Six neutrons in the 0i13/2 shell with pairing and a quadrupole force: bounds on the lowest I = 5 level

Six neutrons occupy one j = 13/2 orbit, a finite basis of 14 states, as in the simplest model of ¹⁸⁸Pb on a ¹⁸²Pb core. In MeV,
H = −2 n₀ − 0.82 n₂ − 0.44 n₄ + 0.02 n₆ + 0.41 n₈ + 0.48 n₁₀ − 0.05 n₁₂,
where n_J counts the pairs of angular momentum J = 0, 2, …, 12. The pair energies are those of a quadrupole–quadrupole attraction, rounded, with a further 1 MeV of attraction for J = 0. Bound E, the lowest of the seven levels with total spin I = 5.

Bounds are rounded outwards (lower ones down, upper ones up), and the certificate's collected terms down. Gaps and percentages come from the printed numbers.

⟨H⟩ depends only on the mean n_J ≥ 0, so minimizing it under any conditions that every state obeys bounds E from below. There are 6·5/2 = 15 pairs, so E ≥ 15·(−2) = −30. Written as a sum over pairs, I² fixes X = 6 n₂ + 20 n₄ + 42 n₆ + 72 n₈ + 110 n₁₀ + 156 n₁₂ at I(I + 1) + 6·4·j(j + 1) = 30 + 1170 = 1200. These sum rules give −15.00, at n₀ = 95/13 and n₁₂ = 100/13.

The square of the rank-k multipole operator (k = 2, …, 13) can't be negative. Recoupled into pairs, it is G_k = 6 + 2 Σ R_k(J) n_J ≥ 0, with R_k(J) = −14{13/2 13/2 J; 13/2 13/2 k} (a 6j symbol). With v particles unpaired (the seniority), the quasi-spin Casimir gives n₀ = (6 − v)(10 − v)/28. The levels divide into 3 with v = 4 and 4 with v = 6, so n₀ ≤ 3/7.

Of these 13 inequalities the minimum violates seven. Each step imposes the violated one that raises the bound most. Only the closest runners-up are named, and bounds come from the unrounded minima.
1. G₁₃ ≈ 6 − 2 n₀ − 1.3 n₂ − 0.4673 n₄ − 0.0885 n₆ − 0.008 n₈ − 0.0003 n₁₀ − 3×10⁻⁶ n₁₂ is −8.62 there. Imposing G₁₃ ≥ 0 gives E ≥ −6.16, at n₀ ≈ 1.42, n₄ ≈ 6.75 and n₁₂ ≈ 6.83. In its place, G₃ (which was −14) would give −6.50, n₀ ≤ 3/7 would give −7.10 and G₅ (which was −15) would give −7.91.
2. Imposing n₀ ≤ 3/7 gives E ≥ −5.30, at n₀ = 3/7, n₂ ≈ 1.85, n₄ ≈ 5.84 and n₁₂ ≈ 6.87. In its place, G₄ (which was −1.6) would give −5.81, G₃ (which was −2.3) would give −5.83 and G₉ (which was −2.2) would give −5.99.
3. G₃ = 6 − (48620 n₀ + 31603 n₂ + 2105 n₄ − 19994 n₆ − 16654 n₈ + 10725 n₁₀ + 17303 n₁₂)/24310 is −2.7 there. Imposing G₃ ≥ 0 gives E ≥ −4.55, at n₀ = 3/7, n₄ ≈ 7.65, n₆ ≈ 0.292 and n₁₂ ≈ 6.63. In its place, G₄ (which was −1.5) would give −4.78.
4. G₄ = 6 + (7956 n₀ + 3519 n₂ − 2263 n₄ − 3006 n₆ + 1494 n₈ + 2349 n₁₀ − 3861 n₁₂)/3978 is −4.15 there. Imposing G₄ ≥ 0 gives E ≥ −4.02, at n₀ = 3/7, n₂ ≈ 3.30, n₄ ≈ 0.507, n₆ ≈ 4.47 and n₁₂ ≈ 6.30. In its place, G₆ (which was −1.9) would give −4.42.
5. G₅ = 6 − (184756 n₀ + 39083 n₂ − 81415 n₄ − 2886 n₆ + 64614 n₈ − 60159 n₁₀ + 73931 n₁₂)/92378 is −0.71 there. Imposing G₅ ≥ 0 gives E ≥ −3.96, at n₀ = 3/7, n₂ ≈ 2.9153, n₄ ≈ 1.4269, n₆ ≈ 3.5831, n₈ ≈ 0.39667 and n₁₂ ≈ 6.2495.
Now all 13 hold, and G₁₃ is no longer tight. For a certificate, subtract the conditions with rounded multipliers, collect terms, and give all 15 pairs the lowest coefficient:
H ≥ H − 0.983 (3/7 − n₀) − 0.473 G₃ − 0.273 G₄ − 0.0822 G₅ − 0.00686 (X − 1200)
≥ 2.8415 − 0.4526 n₀ − 0.4530 n₂ − 0.4534 n₄ − 0.4535 n₆ − 0.4530 n₈ − 0.2807 n₁₀ − 0.4528 n₁₂
≥ 2.8415 − 15·0.4535 ≥ −3.97. The unrounded certificate, which isn't printed, proves the stronger −3.96.
Leaving out one group at a time, the linear program falls to −7.09 without the odd-rank G_k, to −5.44 without seniority and to −4.52 without the even-rank G_k.

Trial states in this sector bound E from above. One of greatest G₂, with n_J ≈ 0.31, 1.13, 2.75, 2.17, 2.34, 2.27, 4.03, gives E ≤ −0.86. The best I = 5 vector in 123 determinants (20 ms), with n_J ≈ 0.36, 1.10, 2.72, 2.14, 2.37, 2.31, 4.00, gives E ≤ −0.89. The best vector's excess of 3.08 MeV over −3.97 comes from the certificate's terms (multiplier times value in the unrounded state), led by 0.473·3.13 for G₃ (48%), 0.273·2.91 for G₄ (26%), 0.1728·2.31 for n₁₀ (13%), 0.0822·3.92 for G₅ (10%) and 0.983·0.0665 for (3/7 − n₀) (2%). The other 1% is rounding and smaller terms.

For O of the form a†a†a† (T1) or a†a†a (T2), the three-body terms of O†O + OO† ≥ 0 cancel, which leaves 34 matrix conditions on the n_J, of size ≤ 7. Step 5 violates 18, above all T2 at rank 7/2. That one implies −21 n₀ + 22 n₂ + 55 n₄ + 17 n₆ + 8 n₈ + 135 n₁₀ − 85 n₁₂ ≥ 0, where step 5 has −334, and this cut alone gives −3.36. With all 34, a minimum (uncertified) has n_J ≈ 0.43, 2.00, 2.28, 2.34, 1.39, 1.72, 4.84.
conditions | E ≥ | gap | time
sum rules | −15.00 | 751% | <1 ms
linear program | −3.96 | 163% | <1 ms
+ T1 | −2.61 | 91% | 10 ms
+ T2 | −2.31 | 76% | 30 ms
Gaps to the upper bound are shares of the 1.88 MeV of binding below 0.99, the mean energy of all states. So −2.31 ≤ E ≤ −0.89 MeV, with the lower bound from the T2 row, whose own certificate isn't printed.

Adding ⟨H⟩ ≤ −0.89 and extremizing each n_J encloses its mean in the true lowest state.
J | linear program | + T1, T2
0 | 0.00 to 0.43 | 0.00 to 0.43
2 | 0.00 to 4.11 | 0.21 to 3.03
4 | 0.00 to 6.18 | 0.18 to 4.22
6 | 0.00 to 6.63 | 0.64 to 4.92
8 | 0.00 to 5.79 | 0.55 to 4.15
10 | 0.00 to 5.60 | 1.11 to 4.23
12 | 2.93 to 6.26 | 3.36 to 4.85